Seven pairs in 14 random-matrix levels, with a separable coupling

A grain has 14 twofold levels at ε₁, …, ε₁₄ = 0, 0.9, 2.5, 3, 4.1, 6.6, 6.9, 7.6, 8.9, 10, 10.2, 10.6, 11.6, 13. With b_i† creating a pair in level i and n_i = b_i†b_i = 0 or 1, H = Σ 2ε_i n_i − Σ G_ij b_i†b_j, where G_ij = 1.2·ij/196. Bound the lowest energy E of 14 electrons that are all paired (3,432 states).

Bounds are rounded outwards (lower ones down, upper ones up). Gaps come from the printed numbers.

The best single filling of seven levels gives E ≤ 48 − 6/7 ≤ 47.143. Second-order perturbation theory lowers that by 0.343²/1.31 + 0.294²/1.83 + 0.386²/3.80 + 0.514²/6.82 + … (49 terms) ≈ 0.627, to 46.516, which the bounds below show to be over E. ⟨H⟩ is linear in the positive matrix P_ij = ⟨b_i†b_j⟩ of trace 7, and a single pair's energies are ≥ −0.01, 1.76, 4.88, 5.83, …, so E ≥ 7·(−0.01) = −0.07. Yang's cap of 7·8/14 = 4 on P's eigenvalues gives E ≥ 4·(−0.01) + 3·1.76 ≥ 5.24.

Projected BCS gives E ≤ 45.341 and diagonalization gives E ≤ 45.304, a gain of 1.839 on the single filling, and gaps are shares of that. Minimizing ⟨H⟩ under more and more conditions that every state obeys (⪰ 0 marks a Gram matrix) gives lower bounds:
(1) P ⪰ 0, ⟨n_i⟩ ≤ 1 and Σ⟨n_i⟩ = 7 (105 moments, 30 ms): E ≥ 37.343, gap 433%. This optimum has |P(1,2)| = 1.00, above √((1 − ⟨n₁⟩)(1 − ⟨n₂⟩)) = √((1 − 1.00)(1 − 1.00)), which (2) forbids.
(2) Holes, ⟨b_i b_j†⟩ ⪰ 0 (105 moments, 40 ms): E ≥ 44.372, gap 51%.
(3) Positive density matrices for all 91 sets of two levels (196 moments, 0.2 s): E ≥ 44.372, no gain to these digits.
(4) ⟨n_i n_j⟩ ⪰ 0 and Σ_j ⟨n_i n_j⟩ = 7⟨n_i⟩ (196 moments, 0.2 s): E ≥ 45.248, gap 3.0%.
(5) The 28 matrices ⟨m b_i†b_j + (1 − m) b_j b_i†⟩ ⪰ 0, with m = n_k or 1 − n_k and i, j ≠ k (196 moments, 0.4 s): E ≥ 45.248, no gain to these digits.
(6) Both halves of (5) separately, with Σ_(k≠i,j) ⟨n_k b_i†b_j⟩ = 6 P_ij for i ≠ j (1,288 moments, 2 s): E ≥ 45.253, gap 2.8%.
At (5), dropping (2) gives 45.242, (3) gives 44.478 and (4) gives 44.938.

Some of the moments at some of these optima (uncertified), beside the trial states':
optimum | (1) | (2) | (4) | projected BCS | diagonalization
⟨n₁⟩ | 1.00 | 1.00 | 1.00 | 1.00 | 1.00
⟨n₄⟩ | 1.00 | 0.98 | 0.99 | 0.99 | 0.99
⟨n₅⟩ | 1.00 | 0.93 | 0.97 | 0.97 | 0.97
⟨n₆⟩ | 0.52 | 0.50 | 0.75 | 0.73 | 0.74
⟨n₇⟩ | 0.47 | 0.50 | 0.62 | 0.62 | 0.62
⟨n₈⟩ | 0.30 | 0.48 | 0.27 | 0.28 | 0.28
⟨n₉⟩ | 0.16 | 0.16 | 0.11 | 0.11 | 0.10
⟨n₁₀⟩ | 0.11 | 0.10 | 0.07 | 0.07 | 0.07
⟨n₁₁⟩ | 0.13 | 0.11 | 0.07 | 0.07 | 0.07
⟨n₁₄⟩ | 0.08 | 0.06 | 0.04 | 0.04 | 0.04
P(7,1) | 0.69 | 0.01 | 0.01 | 0.01 | 0.01
P(7,6) | 0.49 | 0.50 | 0.22 | 0.26 | 0.24
P(7,8) | 0.37 | 0.49 | 0.34 | 0.30 | 0.31
P(7,9) | 0.27 | 0.28 | 0.21 | 0.20 | 0.20
P(7,14) | 0.20 | 0.17 | 0.12 | 0.13 | 0.13
P's top eigenvalue | 7.00 | 2.29 | 1.63 | 1.61 | 1.61

In all, E is 45.253 to 45.304, with the lower bound from step (6), whose own certificate isn't printed. Other sectors are bounded by separate runs of step (6) and of the trial states. A single electron added to level 8 blocks it and brings ε = 7.6, for an energy of 53.652 to 53.683, while 7 pairs have 45.253 to 45.304 and 8 have 59.567 to 59.661. The first minus the mean of the other two, an odd–even difference, is 1.169 to 1.273, so an unpaired electron in this level costs energy.